Effective mass along ∇x from the ground state's density, in a simple cubic lattice with space group Pm3̄

In the infinite continuum, H = −∇² + (∇²√ρ)/√ρ has ground state √ρ, where

ρ = 1 + 0.2 C₁ + 0.1 C₂
C₁ = cos(x + y) + cos(x − y) + cyclic
C₂ = cos(2x + y) + cos(2x − y) + cyclic

For small k along ∇x the lowest band is φ|k|². Bound φ = m/m*, which is also a mean-field condensate's superfluid fraction at this density. “+ cyclic” adds the two images, under x → y → z → x, of all the terms before it in its sum.

Bounds are rounded outwards (lower ones down, upper ones up). Percentages come from the printed numbers.

For periodic u, the state √ρ exp(iκ(x + u)) has energy κ²J, where J = ⟨ρ|∇(x + u)|²⟩ is a mean over the cell. The best u is exact to order κ², so φ = min J. Subdivision and a term-by-term estimate prove 0.17 ≤ ρ ≤ 2.8, so φ ≥ 0.17. By Cauchy–Schwarz, any conserved current also gives a lower bound. A uniform one gives φ ≥ 1/⟨1/ρ⟩ ≥ 0.83, and straight streamlines (Leggett) the mean of each line's harmonic mean, φ ≥ 0.89. At fixed x, ρ averages to 1, so no u(x) improves on φ ≤ 1.

Any u has a residual r = ∇·ρ∇(x + u), and correcting it would lower J by exactly ⟨r (−∇·ρ∇)⁻¹ r⟩. Replacing ρ there by its extremes puts the minimum between J − R/0.17 and J − R/2.8, where R = ⟨r (−∇²)⁻¹ r⟩. These 29 waves are needed, with −∇²f = tf:

wave | t | mean square
f₁ = sin x cos y | 2 | 1/4
f₂ = sin x cos z | 2 | 1/4
f₃ = sin 2x cos y | 5 | 1/4
f₄ = sin x cos 2z | 5 | 1/4
f₅ = sin x | 1 | 1/2
f₆ = sin x cos y cos z | 3 | 1/8
f₇ = sin 2x | 4 | 1/2
f₈ = sin 2x cos z | 5 | 1/4
f₉ = sin x cos 2y | 5 | 1/4
f₁₀ = sin 2x cos y cos z | 6 | 1/8
f₁₁ = sin x cos 2y cos z | 6 | 1/8
f₁₂ = sin x cos y cos 2z | 6 | 1/8
f₁₃ = sin 2x cos 2y | 8 | 1/4
f₁₄ = sin 2x cos 2z | 8 | 1/4
f₁₅ = sin 3x | 9 | 1/2
f₁₆ = sin 2x cos 2y cos z | 9 | 1/8
f₁₇ = sin 2x cos y cos 2z | 9 | 1/8
f₁₈ = sin x cos 2y cos 2z | 9 | 1/8
f₁₉ = sin 3x cos y cos z | 11 | 1/8
f₂₀ = sin x cos 3y cos z | 11 | 1/8
f₂₁ = sin x cos y cos 3z | 11 | 1/8
f₂₂ = sin 3x cos 2y | 13 | 1/4
f₂₃ = sin 2x cos 3z | 13 | 1/4
f₂₄ = sin 3x cos y cos 2z | 14 | 1/8
f₂₅ = sin 2x cos 3y cos z | 14 | 1/8
f₂₆ = sin x cos 2y cos 3z | 14 | 1/8
f₂₇ = sin 4x | 16 | 1/2
f₂₈ = sin 4x cos 2y | 20 | 1/4
f₂₉ = sin 2x cos 4z | 20 | 1/4

∇x·∇C₁ = −2 f₁ − 2 f₂ and ∇x·∇C₂ = −4 f₃ − 2 f₄. So u = 0 has r = −0.4 f₁ − 0.4 f₂ − 0.4 f₃ − 0.2 f₄ and R = 0.4²×(1/4)/2 + 0.4²×(1/4)/2 + 0.4²×(1/4)/5 + 0.2²×(1/4)/5 ≈ 0.05000, giving 0.705 ≤ φ ≤ 0.983, which gains nothing from below. Next vary u in f₁, f₂, f₃ and f₄.

−∇·(C₁∇f₁) = f₂ + f₇ + 3 f₁₀ + 3 f₁₁ + 2 f₁₃
−∇·(C₂∇f₁) = (1/2) f₅ − (1/2) f₉ + (3/2) f₁₅ + 3 f₁₇ + 4 f₂₀ + (5/2) f₂₂
−∇·(C₁∇f₂) = f₁ + f₇ + 3 f₁₀ + 3 f₁₂ + 2 f₁₄
−∇·(C₂∇f₂) = (1/2) f₈ + f₉ + 3 f₁₈ + 4 f₁₉ + (5/2) f₂₃
−∇·(C₁∇f₃) = f₅ + 3 f₆ + 4 f₈ + 2 f₉ + 3 f₁₅ + 6 f₁₆ + 7 f₁₉ + 4 f₂₂
−∇·(C₂∇f₃) = 3 f₁₀ + 3 f₁₂ + 7 f₂₄ + 7 f₂₅ + 4 f₂₇ + 5 f₂₈
−∇·(C₁∇f₄) = 3 f₆ + 2 f₈ + 6 f₁₇ + 7 f₂₁ + 4 f₂₃
−∇·(C₂∇f₄) = f₇ + 3 f₁₁ − 3 f₁₂ + 7 f₂₄ + 7 f₂₆ + 5 f₂₉

With coefficients c₁, c₂, c₃ and c₄, J = 1 + 0.2 c₁ + 0.2 c₂ + 0.2 c₃ + 0.1 c₄ + 0.5 c₁² + 0.1 c₁c₂ + 0.5 c₂² + 1.25 c₃² + 1.25 c₄². Near its minimum, u = −0.18 f₁ − 0.18 f₂ − 0.08 f₃ − 0.04 f₄ has J ≈ 0.9536 and
r = −0.004 f₁ − 0.004 f₂ + 0.025 f₅ + 0.072 f₆ + 0.076 f₇ + 0.089 f₈ + 0.041 f₉ + 0.24 f₁₀ + 0.12 f₁₁ + 0.12 f₁₂ + 0.072 f₁₃ + 0.072 f₁₄ + 0.075 f₁₅ + 0.096 f₁₆ + 0.102 f₁₇ + 0.054 f₁₈ + 0.184 f₁₉ + 0.072 f₂₀ + 0.056 f₂₁ + 0.109 f₂₂ + 0.077 f₂₃ + 0.084 f₂₄ + 0.056 f₂₅ + 0.028 f₂₆ + 0.032 f₂₇ + 0.04 f₂₈ + 0.02 f₂₉.
Then R ≈ 0.00546 (its largest parts being 22% from f₁₀, 13% from f₇ and 7.3% from f₈), so 0.921 ≤ φ ≤ 0.952. The best u has the symmetry of ∇x·∇ρ, and all such waves up to a cutoff give:

symmetrized waves in u | J ≤ | φ ≥ | φ ≤ | width/(1 − φ) | time
9 with t ≤ 5 | 0.953 | 0.931 | 0.951 | 39% | 0.5 ms
22 with t ≤ 10 | 0.9499 | 0.9440 | 0.9495 | 11% | 0.6 ms
49 with t ≤ 18 | 0.9488 | 0.9475 | 0.9487 | 2.3% | 0.6 ms
111 with t ≤ 33 | 0.94851 | 0.94833 | 0.94850 | 0.33% | 1 ms
250 with t ≤ 57 | 0.948461 | 0.948445 | 0.948460 | 0.029% | 3 ms
520 with t ≤ 94 | 0.9484570 | 0.9484554 | 0.9484569 | 0.0029% | 11 ms

So 1.0543441 ≤ m*/m ≤ 1.0543459. Second order in ρ − 1 gives 1 − 0.05000, which is provably too high, by about 3.0% of 1 − φ.

Changing the modulation gives:

ρ | second order | certified φ
1 + 0.1 C₁ + 0.05 C₂ | 0.9875 | [0.9876, 0.9877]
1 − 0.1 C₁ − 0.05 C₂ | 0.9875 | [0.9863, 0.9864]
1 + 0.1 C₂ | 0.9900 | [0.9898, 0.9899]
1 + 0.2 C₁ | 0.9600 | [0.9614, 0.9615]